An exciton in a polarizable monolayer in a magnetic field

The Rytova–Keldysh attraction with screening length r₀ = 1 is v = ∫₀^∞ e^(−t) dt/√(r² + t²). In excitonic units the relative motion in the continuum plane has H = −½∇² + V, with V = −v + 0.005r² for equal masses and zero pseudomomentum in a field B = 0.2. Enclose E, the lowest level with angular momentum m = 2.

Bounds are rounded outwards (lower ones down, upper ones up), and coefficients so as to lower each tangent and raise the parabola. Gaps and percentages come from the printed numbers.

On radial functions, with measure r dr, H = −½(d²/dr² + (1/r)d/dr) + 2/r² + V. Near 0, v ≈ ln(1.123/r) + r, and far out v ≈ 1/r − 1/r³. Since V ≥ −1/r, the Coulomb level with no nodes, n = 5/2, gives E ≥ −1²/(2·2.5²) = −2/25. V is convex in 1/r, so it lies above its tangent at r = 4.1, 0.2354 − 1.578/r. Hence E ≥ 0.2354 − 1.578²/(2·2.5²) ≥ 0.0361. V is concave in r², so it lies below the parabola −0.3019 + 0.009374r² that touches at r = 4.7. Its frequency is ω = √0.018748, so E ≤ −0.3019 + 3ω ≤ 0.1089.

The positive function ψ = r² (r + 38)^(144.4) exp(−4.05r) has
  Hψ/ψ = V − 8.20125 + 0.625/r + 594.32/(r + 38) − 10353.48/(r + 38)².
Interval arithmetic shows that this exceeds 0.076 everywhere, so by Barta's theorem E does too.
Some values, each from the unrounded v:
r | r·v | V | tangent | parabola | Hψ/ψ
0.1 | 0.251 | −2.51 | −15.5 | −0.302 | 4.01
0.4 | 0.538 | −1.34 | −3.71 | −0.300 | 0.473
1 | 0.755 | −0.750 | −1.34 | −0.293 | 0.106
2 | 0.881 | −0.421 | −0.554 | −0.264 | 0.0777
3 | 0.930 | −0.265 | −0.291 | −0.218 | 0.0784
4 | 0.955 | −0.159 | −0.159 | −0.152 | 0.0775
7 | 0.982 | 0.105 | 0.00997 | 0.157 | 0.0870
10 | 0.991 | 0.401 | 0.0776 | 0.636 | 0.150
20 | 0.998 | 1.95 | 0.157 | 3.45 | 0.949

Temple's E ≥ ⟨H⟩ − variance/(ρ − ⟨H⟩) needs a floor ρ under all but one level of m = 2. The tangent at r = 5.2, with n = 7/2, gives 0.396 − 2.328²/(2·3.5²) ≥ 0.1747. Counting nodes in a staircase below V gives ρ = 0.299. The trial φ = r² (1 + 0.86r)exp(−0.86r) has Hφ = r² (2.2188 − 0.318028r)exp(−0.86r) + Vφ, so ⟨H⟩ ≈ 0.2219 − 0.2480 + 0.1095 = 0.0834, the first term being kinetic, with variance 0.00213. Subtracting 0.00213/0.216 gives E ≥ 0.0735.

Lehmann's and Ritz's bounds from r² (1 + αr)exp(−αr), with a geometric sequence of α chosen afresh in each row. The moments (uncertified) are Ritz's, and the variance is that of the mixture with the highest Temple bound. Gaps are relative to the last ⟨v⟩.
functions | first α | ratio | ⟨r⟩ | ⟨v⟩ | variance | lower | upper | gap/⟨v⟩ | seconds, given the α
1 | 0.86 | – | 4.39 | 0.248 | 0.0021 | 0.0735 | 0.0834 | 0.041 | 0.005
2 | 1 | 1.2 | 4.34 | 0.245 | 0.0010 | 0.0765 | 0.0804 | 0.016 | 0.006
3 | 1 | 1.3 | 4.40 | 0.242 | 3.3e-4 | 0.0783 | 0.0798 | 0.0062 | 0.007
5 | 0.6 | 1.2 | 4.38 | 0.243 | 1.6e-4 | 0.07907 | 0.07926 | 7.8e-4 | 0.01
8 | 0.7 | 1.2 | 4.37 | 0.243 | 7.9e-6 | 0.079184 | 0.079198 | 5.8e-5 | 0.01
12 | 0.5 | 1.2 | 4.37 | 0.243 | 8.5e-8 | 0.07919431 | 0.07919469 | 1.6e-6 | 0.02
17 | 0.3 | 1.2 | 4.37 | 0.243 | 2.6e-8 | 0.07919454 | 0.07919466 | 4.9e-7 | 0.03

So 0.07919454 ≤ E ≤ 0.07919466. Half of the variance comes from r < 4.5 with one function, and from r < 7.4 with 17. Relative to ⟨v⟩, the earlier lower bounds fall short of the best upper one by 66% (Coulomb), 18% (tangent) and 1.3% (Barta).

Some low levels:
m, level | tangent | parabola | lower | upper
0, 1 | −0.713 | −0.322 | −0.53880 | −0.53875
1, 1 | −0.1536 | −0.0464 | −0.10984 | −0.10981
0, 2 | −0.1536 | 0.1089 | −0.01674 | −0.01668
2, 1 | 0.0361 | 0.1089 | 0.07919 | 0.07920
1, 2 | 0.0361 | 0.2378 | 0.16017 | 0.16019
0, 3 | 0.0361 | 0.3564 | 0.24447 | 0.24463
So 2p lies at least 0.093 below 2s.